Four strictly correlated electrons in a Gaussian dot with a dome-shaped core

In the continuous plane, four electrons have a density ρ that is the sum of a part ∝ (1 − r²/4)² for r < 2, holding 1, and a part ∝ exp(−r²/4), holding 3. Pairs at distance d repel with w = 1/d. V is the least mean repulsion of any plan, a joint distribution of the 4 positions with density ρ.

Bounds on V are rounded outwards (lower ones down, upper ones up), and percentages come from the printed numbers.

A first bound uses only ∫r²ρ = 1·1 + 3·4 = 13. As Σ_{i<j} d² = 4Σ|r_i|² − |Σr_i|², the mean d² of the 6 pairs is at most (2/3)·13 ≈ 8.67, and since w is falling and convex in d², V is at least 6 times w at that d²: V ≥ 2.03.

Upper bounds. The mean number N(r) within r is 1, 2, … at r = 0.878, 1.38, 2.10. Cut ρ into 1600 thin annuli of equal weight, deal them into 400 equally likely configurations, optimize each one's angles and rotate it at random. Placing electrons at N(r) = t, 1 + t, 2 + t, … for 0 < t < 1 gives V ≤ 2.57484, the zigzag t, 2 − t, 2 + t, 4 − t gives 2.52548, and annealing the deal gives 2.51569 (2 s).

Lower bounds. Suppose w ≥ g = u(r) + u(r′) + Σ_{l≤L} K_l(r, r′) cos lθ at all radii and mutual angles θ, where each kernel K_l is positive semidefinite. Summed over all pairs and self-pairs, its term is a sum of squared multipole moments, which average at least those of ρ (zero for l > 0). So V ≥ 3∫ρu + ½∬ρρK₀ − ½Σ∫ρK_l(r, r). A semidefinite program finds g in 18 radial splines, and interval arithmetic checks it everywhere, lowering it slightly where needed. Gaps to the best plan are relative to its repulsion:
L | unknowns | V ≥ | gap | time | g at r = r′ = 1.4
0 | 171 | 2.16845 | 14% | 5 s | 0.357
1 | 342 | 2.50417 | 0.46% | 6 s | 0.492 + 0.163 cos θ
2 | 513 | 2.51496 | 0.029% | 7 s | 0.528 + 0.205 cos θ + 0.029 cos 2θ
3 | 684 | 2.51510 | 0.023% | 9 s | 0.527 + 0.205 cos θ + 0.027 cos 2θ
Terms of g under 0.0005 in size are left out.

So 2.51510 ≤ V ≤ 2.51569. What follows is uncertified.

The bound's derivative approximates the Kantorovich potential v = δV/δρ; a trap −v would balance the repulsion. The last three columns are averages over the best plan, for an electron at r and for the count within r:
r | N(r) | ρ | v − v(3.3) | r² × outward force | distance to nearest neighbour | count's variance
0.37 | 0.20 | 0.45 | 1.23 | 0.04 | 1.6 | 0.16
0.66 | 0.60 | 0.40 | 1.11 | 0.20 | 1.7 | 0.24
0.88 | 1.00 | 0.35 | 1.00 | 0.40 | 1.7 | 0.11
1.1 | 1.44 | 0.29 | 0.883 | 0.66 | 1.7 | 0.25
1.3 | 1.84 | 0.24 | 0.774 | 0.92 | 1.7 | 0.18
1.5 | 2.21 | 0.18 | 0.666 | 1.20 | 1.8 | 0.28
1.8 | 2.66 | 0.11 | 0.515 | 1.54 | 1.9 | 0.23
2.1 | 3.00 | 0.079 | 0.382 | 1.82 | 2.1 | 0.07
2.5 | 3.37 | 0.050 | 0.230 | 2.16 | 2.3 | 0.23
3.3 | 3.80 | 0.016 | 0 | 2.58 | 3.0 | 0.16

How closely the rounded series for g follow w at r = r′ = 1.4 (rounded and not yet lowered, they can slightly exceed it):
θ | w | L = 1 | L = 2 | L = 3
15° | 2.736 | 0.649 | 0.751 | 0.748
30° | 1.380 | 0.633 | 0.720 | 0.718
45° | 0.933 | 0.607 | 0.673 | 0.672
60° | 0.714 | 0.574 | 0.616 | 0.616
75° | 0.587 | 0.534 | 0.556 | 0.557
90° | 0.505 | 0.492 | 0.499 | 0.500
105° | 0.450 | 0.450 | 0.450 | 0.451
120° | 0.412 | 0.411 | 0.411 | 0.411
150° | 0.370 | 0.351 | 0.365 | 0.363
180° | 0.357 | 0.329 | 0.352 | 0.349

Each program's dual is a relaxed pair distribution. In any plan 4 + 2⟨Σ_{i<j} cos lθ⟩ is a mean square, but these distributions need to keep it nonnegative only for l ≤ L:
l | L = 1 | L = 2 | L = 3 | plan
1 | 0.3 | 0.4 | 0.4 | 0.4
2 | −4 | 0.4 | 0.4 | 0.3
3 | 11 | 4 | 5 | 4
4 | 6 | 7 | 6 | 6
5 | −0.5 | 1.2 | 1.6 | 2.2
6 | 7 | 6 | 4 | 4

Some of the plan's configurations, as radii and angles from the outermost, with their repulsion before rounding:
2.2 at 0°, 2.0 at 138°, 1.4 at 248°, 0.26 at 59°: repulsion 2.55
2.5 at 0°, 1.8 at 152°, 1.2 at 257°, 0.46 at 56°: repulsion 2.55
2.8 at 0°, 1.6 at 161°, 1.1 at 265°, 0.60 at 59°: repulsion 2.54
3.3 at 0°, 1.4 at 166°, 1.1 at 272°, 0.72 at 57°: repulsion 2.48
3.9 at 0°, 1.4 at 172°, 0.99 at 281°, 0.83 at 60°: repulsion 2.39